Quantum bond vibrations in a C₂₈H₁₆ skeleton with seven six-membered rings

In a Su–Schrieffer–Heeger model without Coulomb terms, 28 π electrons in all, each of spin ½, move on 28 carbon atoms, bonded along 1–2–3–4–5–6–7–8–9–10–11–12–13–14–15–16–17–12, 1–28–27–26–3, 4–9, 8–13, 10–25–26, 11–22–23–24–25, 15–21–20–19–18–16. The one-electron matrix h has −t on each of the 34 bonds, and each t is the coordinate of its own untruncated oscillator, with the potential (t − 1)²/κ and the quantum ω. In units of an unstrained bond's hopping, κ = 0.8 and ω = 0.2. Enclose the ground energy E, counted from the free oscillators' zero-point energy.

Bounds are rounded outwards (lower ones down, upper ones up), and both terms of a bond's energy are rounded so as to lower it. The tables' gaps come from the printed numbers.

At t = 1, det(x + h) = (x − 1)²(x + 1)²(x¹² − 6x¹¹ + 2x¹⁰ + 48x⁹ − 68x⁸ − 120x⁷ + 248x⁶ + 102x⁵ − 337x⁴ − 10x³ + 178x² − 6x − 29)(x¹² + 6x¹¹ + 2x¹⁰ − 48x⁹ − 68x⁸ + 120x⁷ + 248x⁶ − 102x⁵ − 337x⁴ + 10x³ + 178x² + 6x − 29). The occupied Hückel levels are −2.644, −2.345, −2.071, −2.030, −1.693, −1.451, −1.342, −1.290, −1.245, −1.000, −1.000, −0.731, −0.574, −0.501, which before rounding give −39.833. A Lewis structure that doubles 1–28, 2–3, 4–9, 5–6, 7–8, 10–25, 11–22, 12–17, 13–14, 15–21, 16–18, 19–20, 23–24, 26–27, at t = 1.8, gives E ≤ −14·2.8 = −39.2.

At any geometry the electrons' energy is at least −tr|X|, with X = h − μ, and tr|X| ≤ tr(A + XA⁻¹X)/2 for every matrix A > 0. That is quadratic in the t's, so H lies above a set of softened harmonic oscillators. For μ = 0 and a diagonal A, each atom adds −A/2. A bond gains −ct², with c the mean of 1/A on its two atoms, and its ground energy is −c/(1 − κc) + (ω/2)(√(1 − κc) − 1).
A = 2.4, as in McClelland's bound, gives E ≥ −28·1.2 − 34(0.625 + 0.0184) = −55.4756. Better, take A = 2.2 on the 16 atoms with two bonds and 2.6 on the twelve atoms with three bonds:
ten bonds of type 2–2: c = 5/11, 1 − κc = 7/11, energy −0.7143 − 0.0203
twelve bonds of type 2–3: c = 60/143, 1 − κc = 95/143, energy −0.6316 − 0.0185
twelve bonds of type 3–3: c = 5/13, 1 − κc = 9/13, energy −0.5556 − 0.0168
So E ≥ −(16·2.2 + 12·2.6)/2 − 10·0.7346 − 12·0.6501 − 12·0.5724 = −55.216.

From above, relaxing the bonds to t = 1 + κp, with p the bond order, moves the levels to −3.79, −3.42, −3.05, −3.01, −2.54, −2.11, −2.00, −1.90, −1.85, −1.50, −1.43, −1.14, −0.91, −0.84, at an elastic cost of 9.606. From the unrounded levels, that determinant gives E ≤ −49.399, and mixing in states with one phonon and one electron–hole pair gives E ≤ −49.617 (70 ms). The unrounded levels' HOMO–LUMO gap goes from 1.002 to 1.680. The tables give upper minus lower bound relative to the upper bound's gain over Hückel, here 9.784. The choice A = |X|, with μ at the Fermi level, makes the inequality exact at one geometry. At the relaxed one its diagonal is 2.03, 1.99, 2.27, 2.27, 1.96, 2.04, 1.96, 2.26, 2.25, 2.25, 2.26, 2.27, 2.27, 1.90, 2.31, 2.31, 1.90, 1.97, 2.03, 2.03, 1.97, 1.96, 2.04, 1.96, 2.27, 2.27, 1.99, 2.03. The first two rows are worked above, and each later bound is a separate certificate with a full matrix A.
A | E ≥ | gap
a number | −55.4756 | 60%
by number of bonds | −55.216 | 57%
|X| with every t ≈ 1.47 | −50.500 | 9.0%
|X| at the relaxed geometry | −50.314 | 7.1%
optimized (30 ms) | −50.297 | 7.0%

At the relaxed geometry the comparison potential touches the true one and is convex, so for classical nuclei that geometry is the global minimum (to 10⁻⁶ in energy). The optimized A leaves frequencies of 0.65 to 0.84 times ω. Against the determinant it loses 0.898, 1.8% of that in the potential's minimum and 98.2% in zero-point energy, while the phonon admixture gains 0.218. Uncertified:
bonds | Hückel p | relaxed t | mean t in the lower bound
1–2, 27–28 | 0.69 | 1.56 | 1.55
1–28 | 0.64 | 1.50 | 1.49
2–3, 26–27 | 0.60 | 1.48 | 1.48
3–4, 25–26 | 0.43 | 1.31 | 1.31
3–26 | 0.56 | 1.47 | 1.46
4–5, 24–25 | 0.61 | 1.50 | 1.49
4–9, 10–25 | 0.55 | 1.46 | 1.45
5–6, 23–24 | 0.67 | 1.54 | 1.53
6–7, 22–23 | 0.66 | 1.53 | 1.52
7–8, 11–22 | 0.62 | 1.51 | 1.49
8–9, 10–11 | 0.55 | 1.45 | 1.44
8–13, 11–12 | 0.42 | 1.30 | 1.30
9–10 | 0.48 | 1.35 | 1.35
12–13 | 0.51 | 1.41 | 1.40
12–17, 13–14 | 0.66 | 1.55 | 1.54
14–15, 16–17 | 0.57 | 1.45 | 1.45
15–16 | 0.50 | 1.42 | 1.41
15–21, 16–18 | 0.55 | 1.42 | 1.42
18–19, 20–21 | 0.73 | 1.61 | 1.59
19–20 | 0.60 | 1.44 | 1.45

one change | range of relaxed t | E ≥, relaxed A | E ≥, optimized A | E ≤ | gap
ω = 0.03 | as above | −49.537 | −49.537 | −49.435 | 1.1%
ω = 0.3 | as above | −50.771 | −50.734 | −49.710 | 10%
ω = 0.5 | as above | −51.685 | −51.586 | −49.873 | 17%
ω = 1 | as above | −53.971 | −53.615 | −50.199 | 33%
κ = 0.1 | 1.04 to 1.07 | −41.168 | −41.167 | −41.063 | 8.5%
κ = 0.2 | 1.08 to 1.15 | −42.493 | −42.491 | −42.290 | 8.2%
κ = 0.3 | 1.12 to 1.22 | −43.811 | −43.807 | −43.515 | 7.9%
κ = 1.2 | 1.41 to 1.93 | −55.454 | −55.425 | −54.492 | 6.4%
κ = 1.5 | 1.49 to 2.19 | −59.289 | −59.252 | −58.151 | 6.0%